Ground-state bootstrap of a ring of quartic oscillators

On the whole of ℝ⁴, with ħ = 1, H = ½(p_x² + p_y² + p_z² + p_w²) + V and
  V = 0.5(x² + y² + z² + w²) + 0.5(x⁴ + y⁴ + z⁴ + w⁴) + 0.1[(x − w)⁴ + (x − y)⁴ + (y − z)⁴ + (z − w)⁴].
Bound the ground energy E₀ on both sides.

Bounds, including derived ones, are rounded outwards (lower ones down, upper ones up). Widths, growth factors and percentages come from the printed numbers, and keep two significant digits.

Expanded, V = 0.7x⁴ − 0.4x³y − 0.4x³w + 0.6x²y² + 0.6x²w² − 0.4xy³ − 0.4xw³ + 0.7y⁴ − 0.4y³z + 0.6y²z² − 0.4yz³ + 0.7z⁴ − 0.4z³w + 0.6z²w² − 0.4zw³ + 0.7w⁴ + 0.5x² + 0.5y² + 0.5z² + 0.5w². The ground state is invariant under (x, y, z, w) → (−x, −y, −z, −w), (y, w) → (w, y), (x, z) → (z, x) and (x, y, z, w) → (y, x, w, z). The partial derivatives of V are
  V_x = 2.8x³ − 1.2x²y − 1.2x²w + 1.2xy² + 1.2xw² − 0.4y³ − 0.4w³ + x
  V_y = −0.4x³ + 1.2x²y − 1.2xy² + 2.8y³ − 1.2y²z + 1.2yz² − 0.4z³ + y
  V_z = −0.4y³ + 1.2y²z − 1.2yz² + 2.8z³ − 1.2z²w + 1.2zw² − 0.4w³ + z
  V_w = −0.4x³ + 1.2x²w − 1.2xw² − 0.4z³ + 1.2z²w − 1.2zw² + 2.8w³ + w
Stationarity, ⟨[H, O]⟩ = 0, gives
  O = xp_x: ⟨p_x²⟩ = 2.8⟨x⁴⟩ − 1.2⟨x³y⟩ − 1.2⟨x³w⟩ + 1.2⟨x²y²⟩ + 1.2⟨x²w²⟩ − 0.4⟨xy³⟩ − 0.4⟨xw³⟩ + ⟨x²⟩
So E₀ = ⟨ε⟩, with ε = 2.1x⁴ − 1.2x³y − 1.2x³w + 1.8x²y² + 1.8x²w² − 1.2xy³ − 1.2xw³ + 2.1y⁴ − 1.2y³z + 1.8y²z² − 1.2yz³ + 2.1z⁴ − 1.2z³w + 1.8z²w² − 1.2zw³ + 2.1w⁴ + x² + y² + z² + w².

Every state has ⟨O†O⟩ ≥ 0, and the ground state also has ⟨O†[H, O]⟩ ≥ 0, as O cannot lower its energy. For O = ∂_x + W, with a polynomial W, these are ⟨P⟩ ≥ 0 and ⟨N⟩ ≥ 0, where
  P = xV_x + W² − W_x, N = ½V_xx − 2WV_x + 0.5|∇W|², and likewise in the other variables.

From below:
  O = ∂_x + 1.6x − 0.1y − 0.1w: P₁ = 2.8x⁴ − 1.2x³y − 1.2x³w + 1.2x²y² + 1.2x²w² − 0.4xy³ − 0.4xw³ + 3.56x² − 0.32xy − 0.32xw + 0.01y² + 0.02yw + 0.01w² − 1.6
  O = ∂_y − 0.1x + 1.6y − 0.1z: P₂ = −0.4x³y + 1.2x²y² − 1.2xy³ + 2.8y⁴ − 1.2y³z + 1.2y²z² − 0.4yz³ + 0.01x² − 0.32xy + 0.02xz + 3.56y² − 0.32yz + 0.01z² − 1.6
  O = ∂_z − 0.1y + 1.6z − 0.1w: P₃ = −0.4y³z + 1.2y²z² − 1.2yz³ + 2.8z⁴ − 1.2z³w + 1.2z²w² − 0.4zw³ + 0.01y² − 0.32yz + 0.02yw + 3.56z² − 0.32zw + 0.01w² − 1.6
  O = ∂_w − 0.1x − 0.1z + 1.6w: P₄ = −0.4x³w + 1.2x²w² − 1.2xw³ − 0.4z³w + 1.2z²w² − 1.2zw³ + 2.8w⁴ + 0.01x² + 0.02xz − 0.32xw + 0.01z² − 0.32zw + 3.56w² − 1.6
  ε − 0.5P₁ − 0.5P₂ − 0.5P₃ − 0.5P₄ = 0.7x⁴ − 0.4x³y − 0.4x³w + 0.6x²y² + 0.6x²w² − 0.4xy³ − 0.4xw³ + 0.7y⁴ − 0.4y³z + 0.6y²z² − 0.4yz³ + 0.7z⁴ − 0.4z³w + 0.6z²w² − 0.4zw³ + 0.7w⁴ − 0.79x² + 0.32xy − 0.02xz + 0.32xw − 0.79y² + 0.32yz − 0.02yw − 0.79z² + 0.32zw − 0.79w² + 3.2
This is 2.59 plus a sum of squares, whose exact Gram matrix has size 11.
Hence E₀ ≥ 2.59.

From above:
  O = ∂_x + 2.3x − 0.1y − 0.1w: N₅ = −12.88x⁴ + 6.08x³y + 6.08x³w − 5.76x²y² − 0.48x²yw − 5.76x²w² + 2.08xy³ + 0.24xy²w + 0.24xyw² + 2.08xw³ − 0.08y⁴ − 0.08y³w − 0.08yw³ − 0.08w⁴ − 0.4x² − xy − xw + 0.6y² + 0.6w² + 3.155
  O = ∂_y − 0.1x + 2.3y − 0.1z: N₆ = −0.08x⁴ + 2.08x³y − 0.08x³z − 5.76x²y² + 0.24x²yz + 6.08xy³ − 0.48xy²z + 0.24xyz² − 0.08xz³ − 12.88y⁴ + 6.08y³z − 5.76y²z² + 2.08yz³ − 0.08z⁴ + 0.6x² − xy − 0.4y² − yz + 0.6z² + 3.155
  O = ∂_z − 0.1y + 2.3z − 0.1w: N₇ = −0.08y⁴ + 2.08y³z − 0.08y³w − 5.76y²z² + 0.24y²zw + 6.08yz³ − 0.48yz²w + 0.24yzw² − 0.08yw³ − 12.88z⁴ + 6.08z³w − 5.76z²w² + 2.08zw³ − 0.08w⁴ + 0.6y² − yz − 0.4z² − zw + 0.6w² + 3.155
  O = ∂_w − 0.1x − 0.1z + 2.3w: N₈ = −0.08x⁴ − 0.08x³z + 2.08x³w + 0.24x²zw − 5.76x²w² − 0.08xz³ + 0.24xz²w − 0.48xzw² + 6.08xw³ − 0.08z⁴ + 2.08z³w − 5.76z²w² + 6.08zw³ − 12.88w⁴ + 0.6x² − xw + 0.6z² − zw − 0.4w² + 3.155
  −ε − 0.25N₅ − 0.25N₆ − 0.25N₇ − 0.25N₈ = 1.16x⁴ − 0.84x³y + 0.04x³z − 0.84x³w + 1.08x²y² − 0.06x²yz + 0.12x²yw − 0.06x²zw + 1.08x²w² − 0.84xy³ + 0.12xy²z − 0.06xy²w − 0.06xyz² − 0.06xyw² + 0.04xz³ − 0.06xz²w + 0.12xzw² − 0.84xw³ + 1.16y⁴ − 0.84y³z + 0.04y³w + 1.08y²z² − 0.06y²zw − 0.84yz³ + 0.12yz²w − 0.06yzw² + 0.04yw³ + 1.16z⁴ − 0.84z³w + 1.08z²w² − 0.84zw³ + 1.16w⁴ − 1.2x² + 0.5xy + 0.5xw − 1.2y² + 0.5yz − 1.2z² + 0.5zw − 1.2w² − 3.155
This is −4 plus a sum of squares, whose exact Gram matrix has size 11.
Hence E₀ ≤ 4.

Give weight 1 to x, y, z and w and weight 2 to each momentum. Both conditions, for all O up to a total weight, and stationarity, for products of two such O, form a semidefinite program in the moments. Its least and greatest ⟨H⟩ bound E₀, and its duals are checked exactly. The width between the bounds is relative to the zero-point energy, E₀ − min V ≈ 3.12.

constraints | free moments | lower | upper | width | seconds
⟨V⟩ with position moments only | 11 | 0 | none | — | 0.06
weight 2, without ⟨O†[H, O]⟩ ≥ 0 | 11 | 2.68 | none | — | 0.07
weight 2 (19 operators) | 11 | 2.68 | 3.81 | 0.36 | 0.1
weight 3 (55 operators) | 32 | 3.1215 | 3.161 | 0.013 | 0.3
weight 4 (140 operators) | 77 | 3.124038 | 3.12442 | 1.2×10⁻⁴ | 2
weight 5 (316 operators) | 174 | 3.12404902 | 3.12404936 | 1.1×10⁻⁷ | 21

Trial states give E₀ ≤ 3.153 (Hartree product) and E₀ ≤ 3.12404908 (15 oscillator states a variable). The bootstrap's upper bound passes the first at weight 4.

With constraints left out at weight 4, each bound's distance from the opposite end of the best interval, [3.12404902, 3.12404908], grows by the factor in brackets:

restriction | lower | upper
momenta appear in no product | 3.1153 (×790) | 3.77 (×1700)
no product of two momenta | 3.123950 (×8.9) | 3.12444 (×1.1)
no O above weight 2 mixes variables | 3.087 (×3300) | 3.191 (×180)
no O above weight 2 mixes three variables | 3.124035 (×1.3) | 3.12447 (×1.1)
⟨O†O⟩ only without momenta | 2.84 (×26000) | 3.189 (×180)

The same constraints bound other means. The further columns are uncertified.

mean of | certified at weight 4 | a loose optimum at weight 2, without ⟨O†[H, O]⟩ ≥ 0 | Hartree product state
x² | [0.26837, 0.26857] | 0.32 | 0.26
xy | [0.02105, 0.02116] | 0.018 | 0 within 10⁻⁴
yw | [0.004885, 0.004978] | 0.0057 | 0 within 10⁻⁴
x⁴ | [0.20254, 0.20276] | 0.12 | 0.19
p_x² | [0.95182, 0.95201] | 0.79 | 0.96

The covariance of x and y is in [0.02105, 0.02116], so they are correlated. O = x + y + z + w − 0.04x³ − 0.01x²y − 0.01x²w − 0.01xy² − 0.01xw² − 0.04y³ − 0.01y²z − 0.01yz² − 0.04z³ − 0.01z²w − 0.01zw² − 0.04w³ has zero mean, ⟨O[H, O]⟩ ≤ 1.8535 and ⟨O²⟩ ≥ 1.1717, so E₁ − E₀ ≤ 1.582 (diagonalization gives 1.581). A Gaussian with variances 0.26, 0.26, 0.26 and 0.26 gives E₀ ≤ 3.1732, above the best upper bound by 1.6% of the zero-point energy.